The second electron miniband of an InGaAs-based superlattice with four layers in 17.5 nm

At zero in-plane momentum, an electron's envelope u(z) has H = −(d/dz) p (d/dz) + V, with p = (38.1/m) meV nm² for a relative mass m. These model layers repeat without end:

layer | material | d (nm) | V (meV) | m
1 | In0.52Al0.48As | 2 | 520 | 0.075
2 | In0.53Ga0.47As | 7 | 0 | 0.043
3 | In0.52Al0.48As | 2.5 | 520 | 0.075
4 | In0.53Ga0.47As | 6 | 0 | 0.043

Enclose miniband 2 for all Bloch vectors, in meV.

All bounds are rounded outwards (lower ones down, upper ones up). Widths, gaps and percentages come from the printed bounds.

A free (Neumann) cut lets u jump, so it can only lower the levels. A hard (Dirichlet) one forces u = 0, and can only raise them. Neither leaves any dependence on the Bloch vector. Cutting all four interfaces leaves boxes with levels V + p(jπ/d)², from j = 0 if free and j = 1 if hard. Here p ≈ 508.0, 886.0, 508.0, 886.0 and pπ²/d² ≈ 1253, 178.5, 802.2, 242.9. Rounded outwards, the free levels start 0, 0, 178 and the hard ones 179, 243, 714.

Cutting through the middles of layers 1 and 3 leaves two wells.

between layers | lowest free levels ≥ | lowest hard levels ≤
1 and 3 | 69.8, 285.1 | 92.3, 379.2
3 and 1 | 84.3, 345.0 | 115.0, 476.1

Sorted, these put miniband 2 in [84.3, 115.0] and miniband 3 above 285.1, which proves a gap between them.

Each level is certified by a count. A layer's solution with end values u and w gives ⟨H − E⟩ = a(u² + w²) − 2buw, where q = √(|E − V|/p), a = pq cot qd and b = pq/sin qd (hyperbolic if E < V). Adding these forms gives an exact Schur complement, a cyclic matrix in which neighbouring interfaces couple by −b (the last by +b if u is antiperiodic). So the levels below E number Σ ⌊qd/π⌋, over layers with E > V, plus that matrix's negative pivots (Wittrick–Williams).

By Floquet theory the bottom of miniband 2 is the second antiperiodic level. At E = 98.1, with p and q unrounded in the later columns:

layer | E − V | q | qd | a | b
1 | −421.9 | 0.9113 | 1.823 | 487.78 | 153.64
2 | 98.1 | 0.3327 | 2.329 | −279.31 | 406.12
3 | −421.9 | 0.9113 | 2.278 | 472.78 | 95.87
4 | 98.1 | 0.3327 | 1.996 | −133.66 | 323.71

From the interface before layer 1, the diagonal is 354.12, 208.47, 193.47, 339.12 and the corner entry 323.71. These rounded entries have pivots 354, 142, −970, 0.90, of the same signs as the exact ones, so the count is 0 + 1 = 1 and the bottom is above 98.1.

The top of miniband 2 is the second periodic level. At E = 106.3:

layer | E − V | q | qd | a | b
1 | −413.7 | 0.9024 | 1.805 | 483.93 | 155.02
2 | 106.3 | 0.3464 | 2.425 | −352.03 | 467.02
3 | −413.7 | 0.9024 | 2.256 | 468.61 | 97.12
4 | 106.3 | 0.3464 | 2.078 | −170.63 | 351.14

From the interface before layer 1, the diagonal is 313.30, 131.90, 116.58, 297.98 and the corner entry −351.14. These rounded entries have pivots 313, 55.2, −3835, −2.0, of the same signs as the exact ones, so the count is 0 + 2 = 2 and the top is below 106.3.

Bisecting on the same count gives the levels for each choice of cut:

cut at | bottom ≥ | top ≤ | excess over the last row's width | time
every interface | 0 | 243 | 2915% | –
every barrier | 84.3 | 115.0 | 281% | 0.2 s
middle of layer 1 only | 90.5 | 109.6 | 137% | 71 ms on average
middle of layer 2 only | 80 | 305 | 2692% | –
middle of layer 3 only | 95.4 | 107.9 | 55% | –
middle of layer 4 only | 97 | 304 | 2468% | –
no cut | 98.15 | 106.21 | – | 51 ms

The free cut in layer 1 loses about 7.7 at the bottom. Adding γu² just after it and subtracting γu² just before it changes nothing in the uncut crystal, but makes the bound 96.47 at γ = −270, 98.15 at γ = −540 and 92.99 at γ = −1100 meV nm. These γ are chosen from the uncut crystal's edge state, as about half, once and twice its p(du/dz)/u ≈ −535 there.

With no cut, the bottom is also at most 98.16 and the top at least 106.20, so the width lies in [8.04, 8.06]. Miniband 1 ends in [79.64, 79.65], so the gap below lies in [18.50, 18.52]. Miniband 3 starts in [304.38, 304.39], so the gap above lies in [198.17, 198.19].